The second P° level of three bosons on a centre of charge 5, from its neighbours in Z

Three identical spinless bosons of unit mass and charge −1 move around a fixed charge Z = 5. In the continuum and in atomic units, H = Σᵢ(pᵢ²/2 − 5/rᵢ) + Σᵢ<ⱼ 1/rᵢⱼ. The sector P° has L = 1 and odd parity, with multiplets at E₁ ≤ E₂ ≤ …. Separate calculations give lower bounds on Y = E₁ + E₂ for two other values of the attracting charge Z, and for each two orthonormal trial states whose sums have kinetic energy at most T, ⟨Σ1/rᵢ⟩ at least A and repulsion at most B:
Z | Y ≥ | T | A | B
4 | −28.02171 | 28.02135 | 15.45940 | 5.79493
6 | −67.65455 | 67.65413 | 24.17479 | 9.74050
For Z = 5 it's also known that −23.15419 ≤ E₁ ≤ −23.12132.
What do these prove about E₂ at Z = 5, with no new integrals?

Bounds are rounded outwards (lower ones down, upper ones up), with square roots rounded up and Y/Z² down. Gaps come from the printed bounds.

E₂ isn't a minimum over states, but by Ky Fan's principle Y is a minimum over orthonormal pairs (in one component of each multiplet), so each row gives an upper bound T − 5A + B. Shrinking all lengths by s makes that s²T − s(5A − B), whose least value is −(5A − B)²/(4T).
From Z = 4: 5A − B = 71.50207, so Y ≤ −43.48072 as it stands, and Y ≤ −45.61295 at s ≈ 1.2758.
From Z = 6: 5A − B = 111.13345, so Y ≤ −43.47932 as it stands, and Y ≤ −45.63891 at s ≈ 0.8213.

Without repulsion the sector begins with 1s²2p at −28.125; 1s²3p at −26.38889, so Y ≥ −(157/72)Z² ≥ −54.51389. Gaps below are measured from −45.63891, relative to the 8.87498 between these two.

1. In lengths 1/Z, H/Z² has a unit attracting charge and a positive repulsion of strength 1/Z. So Y/Z² can only rise as Z falls, and Y ≥ (5/6)² × (−67.65455) ≥ −46.98233, a gap of 15%.
2. A minimum of linear functions of Z is concave, and lies above its chords. As 5 = (1/2)·4 + (1/2)·6, Y ≥ (1/2)(−28.02171) + (1/2)(−67.65455) ≥ −47.83813, a gap of 25%. Even −(157/72)Z² alone would lose (157/72) × 1 × 1 = 2.18 to this chord, against the 2.20 lost here.
3. Likewise Y/Z² is concave in 1/Z. As 1/5 = (2/5)/4 + (3/5)/6, Y ≥ 25[(2/5)(−1.75135688) + (3/5)(−1.87929306)] ≥ −45.70297, a gap of 0.72%.
4. By the dilation above, √(−Y) is a maximum of the linear functions (ZA − B)/(2√T), so it's convex in Z. Then √(−Y) ≤ (1/2) × 5.2935537 + (1/2) × 8.2252386, and Y ≥ −45.68944, a gap of 0.57%.
5. Its slope never exceeds the limit √(157/72), so Z = 4 alone gives √(−Y) ≤ 5.2935537 + 1 × 1.4766705, and Y ≥ −45.83594, a gap of 2.2%.

Thus −45.68944 ≤ Y ≤ −45.63891, by step 4. Subtracting the opposite bounds on E₁ gives −22.56812 ≤ E₂ ≤ −22.48472, and E₂ − E₁ ≥ 0.55320. Uncertified, an interpolation of separate variational energies at Z = 4, 6, 10 and 18 gives Y ≈ −45.65885, and step 4 with those energies as inputs gives −45.68904. So of the gap of 0.05053, about 0.01994 is in the borrowed trial states, 0.03019 in the chord and 0.00040 in the given lower bounds.